A one-dimensional cluster A₆B with contact forces

The real line holds six bosons A of mass 9 and one particle B of mass 1. H = Σpᵢ²/2mᵢ + Σgᵢⱼδ(xᵢ − xⱼ) over 21 pairs (ħ = 1), where g(AA) = 0 and g(AB) = −1. Is A₆B stable, and where is the bottom E of its spectrum?

Decimal bounds, including those on the margin of stability, are rounded outwards (lower ones down, upper ones up). Percentages come from the printed bounds.

A pair of reduced mass μ has the cusp exp(−κ|x|), with κ = −μg: κ(AA) = 0 × 9/2 = 0 and κ(AB) = 1 × 9/10 = 9/10. So AB is bound at −½ × 9/10 × 1 = −9/20.

Hall–Post: the internal kinetic energy is the sum of the pairs' relative ones with weights (mᵢ + mⱼ)/55, and each weight divides that pair's energy. That gives E ≥ −6 × (9/20)/(2/11) = −297/20 = −14.8500.

Barta: E is at least the least Hψ/ψ of any positive ψ. The product ψ of the 21 cusps cancels every δ, and decays in each gap at the rate a = Σκ of the pairs spanning it. With vᵢ = −∂ᵢ ln ψ/mᵢ, the four orderings up to reflection have
ordering | a | v | Hψ/ψ = −Σ½mv² | probability
AAAAAAB | 9/10, 9/5, 27/10, 18/5, 9/2, 27/5 | −1/10, −1/10, −1/10, −1/10, −1/10, −1/10, 27/5 | −9/200 − 9/200 − 9/200 − 9/200 − 9/200 − 9/200 − 729/50 = −297/20 | 1/32
AAAAABA | 9/10, 9/5, 27/10, 18/5, 9/2, 9/10 | −1/10, −1/10, −1/10, −1/10, −1/10, 18/5, 1/10 | −9/200 − 9/200 − 9/200 − 9/200 − 9/200 − 162/25 − 9/200 = −27/4 | 3/16
AAAABAA | 9/10, 9/5, 27/10, 18/5, 9/5, 9/10 | −1/10, −1/10, −1/10, −1/10, 9/5, 1/10, 1/10 | −9/200 − 9/200 − 9/200 − 9/200 − 81/50 − 9/200 − 9/200 = −189/100 | 15/32
AAABAAA | 9/10, 9/5, 27/10, 27/10, 9/5, 9/10 | −1/10, −1/10, −1/10, 0, 1/10, 1/10, 1/10 | −9/200 − 9/200 − 9/200 − 9/200 − 9/200 − 9/200 = −27/100 | 5/16
The least value, in AAAAAAB, proves E ≥ −297/20 = −14.8500. The probabilities go as 1/Πa, halved for AAABAAA with no separate mirror image, and averaging gives E ≤ −27/10 = −2.7000.

The v need not be a gradient. Squaring ∂ᵢ + mᵢvᵢ proves E ≥ −max Σ½mv² whenever the separation speeds of two neighbours, before and after their exchange, add up to at least −2g: 0 for AA and 2 for AB. The optimum rounds to this, with v reversed and negated in mirror images.
ordering | v | Σ½mv²
AAAAAAB | −0.07, −0.07, −0.07, −0.07, −0.07, −0.07, 3.51 | 6.29235
AAAAABA | −0.21, −0.21, −0.21, −0.21, −0.21, 2.34, 0.76 | 6.32925
AAAABAA | −0.35, −0.35, −0.35, −0.35, 1.17, 0.62, 0.62 | 6.34905
AAABAAA | −0.48, −0.48, −0.48, 0, 0.48, 0.48, 0.48 | 6.2208
In AAAAAAB, for instance, AA has 2 × 0 = 0 and AB has 3.58 − 1.58 = 2 with AAAAABA. Hence E ≥ −6.34905.

For an upper bound, let the rate in a gap depend freely on the two groups that it separates: a = 3.4 for A–A₅B, 3.8 for B–A₆, 5.8 for A₂–A₄B, 6 for AB–A₅, 7 for A₃–A₃B and 7 for A₂B–A₄.
ordering | probability, rounded to sum to 1 | v | Σ½mv² | contacts Σga
AAAAAAB | 0.2596 | −17/45, −4/15, −2/15, 0, 1/9, 11/45, 3.8 | 8.587 | −3.8
AAAAABA | 0.2901 | −17/45, −4/15, −2/15, 0, 1/9, 2.6, 17/45 | 5.120 | −6 − 3.4 = −9.4
AAAABAA | 0.3002 | −17/45, −4/15, −2/15, 0, 1.2, 4/15, 17/45 | 2.724 | −7 − 5.8 = −12.8
AAABAAA | 0.1501 | −17/45, −4/15, −2/15, 0, 2/15, 4/15, 17/45 | 2.084 | −7 − 7 = −14
The unrounded entries give E ≤ −4.8117, and sums of 3, 8 and 24 such functions, which lack in–out correlation between identical particles, give −4.8561, −4.8845 and −4.9165 (1.1 s).

Against E ≤ −4.9165, relative gaps are 202% for Hall–Post, 202% for Barta and 28% for the unrounded v, whose bound is −6.3051 (10 ms). Uncertified, the optimum's multipliers (and the trial state) give probability 0.197 (0.292) to AAAABAA, 0.240 (0.291) to AAAAABA and 0.469 (0.275) to AAAAAAB, the trial state's three likeliest orderings, while ⟨δ⟩ is 1.05 (1.50) for AA and 2.10 (1.64) for AB.

The same bound on the fragments gives thresholds of at least −4.8384 for A + A₅B, at least −3.4911 for A₂ + A₄B, at least −2.2853 for A₃ + A₃B, at least −1.2536 for A₂B + A₄, −9/20 for AB + A₅ and 0 for B + A₆. So A₆B is stable, by at least 0.0781, or about 1.6% of |E|.